Gap of a valence-bond solid of spin 3/2

An infinite chain repeats the sites A, B, of spins 3/2, 3/2. H = Σhᵢ has P(3) on AB and P(2) + 3P(3) on BA, where P(J) projects two neighbours on total spin J. Bound the bulk gap Δ.

All bounds are rounded outwards (lower ones down, upper ones up). The percentage width comes from the printed bounds, as does the percentage after “at least”, which is rounded down.

The ground state Ω has n = 1, 2 spin-½ singlets on AB, BA, which caps J at 2, 1, and is unique by the AKLT argument. With x = Sᵢ·Sᵢ₊₁:
AB: J = 0, 1, 2, 3 has x = −15/4, −11/4, −3/4, 9/4, so h = (4x + 15)(4x + 11)(4x + 3)/5760
BA: J = 0, 1, 2, 3 has x = −15/4, −11/4, −3/4, 9/4, so h = −(4x + 15)(4x + 11)(4x − 27)/2880

Upper bounds. The single mode ΣuᵢSᵢᶻΩ is orthogonal to Ω. Sᵢᶻ raises a bond's total spin J by at most 1, so the bond costs K|uᵢ − uᵢ₊₁|², with K the product of the top J's probability, the mean squared matrix element and the first penalty. Correlations are ⟨SᵢᶻSⱼᶻ⟩ = (Sᵢ+1)(Sⱼ+1)/3 times −n/(n+2) for each bond between.
bond | J: probability | squared element | K | −n/(n+2)
AB | 0: 1/6, 1: 5/12, 2: 5/12 | 2 → 3: 7/20 | 7/48 | −1/3
BA | 0: 3/8, 1: 5/8 | 1 → 2: 2/3 | 5/12 | −1/2
For uᵢ = (−1)ⁱ a cell has energy 9/4 and squared norm 25/3, so Δ ≤ 27/100. Optimizing a plane wave that alters Ω's matrix-product tensors on 1, 2, 3, 4 sites (7, 30, 94, 386 parameters, 0.9 s) gives Δ ≤ 0.254, 0.2269, 0.2259, 0.2258 at a phase per cell of 0. On 3 sites, waves with Sᶻ = 0, 1, 2 give 0.2259, 0.2259, 0.559.

On three sites the penalized spins of the two bonds overlap by 6j symbols. The lowest sectors of h₁ + h₂ with several states in which both bonds can be penalized:
sites | total spin | bond spins | overlaps | least nonzero level
ABA | 3/2 | 3 × 2,3 | [[√35/20,1/20]] | 200E³ − 1000E² + 1381E − 546 = 0, E = 0.7026
ABA | 5/2 | 3 × 2,3 | [[√10/5,1/5]] | 25E³ − 125E² + 162E − 42 = 0, E = 0.3445
ABA | 7/2 | 3 × 2,3 | [[√3/2,1/2]] | 2E² − 10E + 11 = 0, E = (5 − √3)/2
BAB has the same least levels as ABA.
Over all sectors, listed or not, the nonzero levels are at least 0.3445 on ABA and BAB. As H² ≥ Σ(hᵢ + hᵢ₊₁)² − Σhᵢ², and h² is at most its largest weight times h, H² ≥ γH holds with γ, set by BA, equal to 0.3445 + 0.3445 − 3, which is not positive.

A short certificate, checked exactly:
on ABAB, 0.5{h₁,h₂} + {h₁,h₃} + 0.5{h₂,h₃} + 0.21P₁(3) + 0.47P₂(2) + 6P₂(3) + 0.23P₃(3) ≥ 0
on BABA, 0.5{h₁,h₂} + {h₁,h₃} + 0.5{h₂,h₃} + 0.2P₁(2) + 1.5P₁(3) + 0.45P₂(3) + 0.22P₃(2) + 1.17P₃(3) ≥ 0
More distant products are ≥ 0, so adding the translates gives H² ≥ 0.11H, and Δ ≥ 0.11.

Lower bounds. Let εₘ be the least nonzero level of m consecutive terms with open ends. Terms more than 1 apart commute, so their products are ≥ 0, and ‖h‖ ≤ 3. Squaring the block and adding its translates, as Knabe did, then gives Δ ≥ (mεₘ − 3)/(m − 1), which no length below makes positive. More flexibly, a semidefinite program makes Σᵢⱼhᵢhⱼ/(m − |i − j|) − γΣhᵢ/m + Y⊗1 − 1⊗Y ≥ 0 on the block, where Y acts on the excited states of m − 1 terms, within each total spin. Over all translates Y cancels and only distant products are missing, so H² ≥ γH and Δ ≥ γ.
m | largest matrix | εₘ ≥ | its total spin and sites | unknowns in Y | γ | seconds
2 | 4 | 0.3445 | 5/2, ABA | 3 | fails (≈ −0.34) | 0.03
3 | 11 | 0.3104 | 3, ABAB | 34 | 0.139 | 0.1
4 | 36 | 0.2786 | 5/2, ABABA | 371 | 0.2207 | 0.3
5 | 120 | 0.2644 | 3, ABABAB | 4316 | 0.2245 | 20
6 | 426 | 0.2578 | 5/2, ABABABA | – | not run | 1

What mattered at m = 4. Each version of that inequality is limited by a worst block state (uncertified), whose products at distance 0, 1, … add up to about the best γ, in units of its energy. With Y = 0 it has 17, 33, 33, 17% of its energy on successive terms (averaged over degenerate states), whereas Y forces equal shares, on average over where the block starts.
version | % of its energy in the leading parts of h | products by distance | γ
Y = 0 | AB(3): 51, BA(2): 48, BA(3): 1 | 1.0148, −1.0385, 0.0988, 0.0007 | 0.0758
no products beyond distance 1 | AB(3): 51, BA(2): 48, BA(3): 1 | 1.024, −1.030 | none
full | AB(3): 52, BA(2): 48, BA(3): <1 | 1.012, −0.894, 0.101, 0.002 | 0.2207

So 0.2245 ≤ Δ ≤ 0.2258, a width of 0.58% of the upper bound. The bound from the best explicit u above is too high by at least 19%.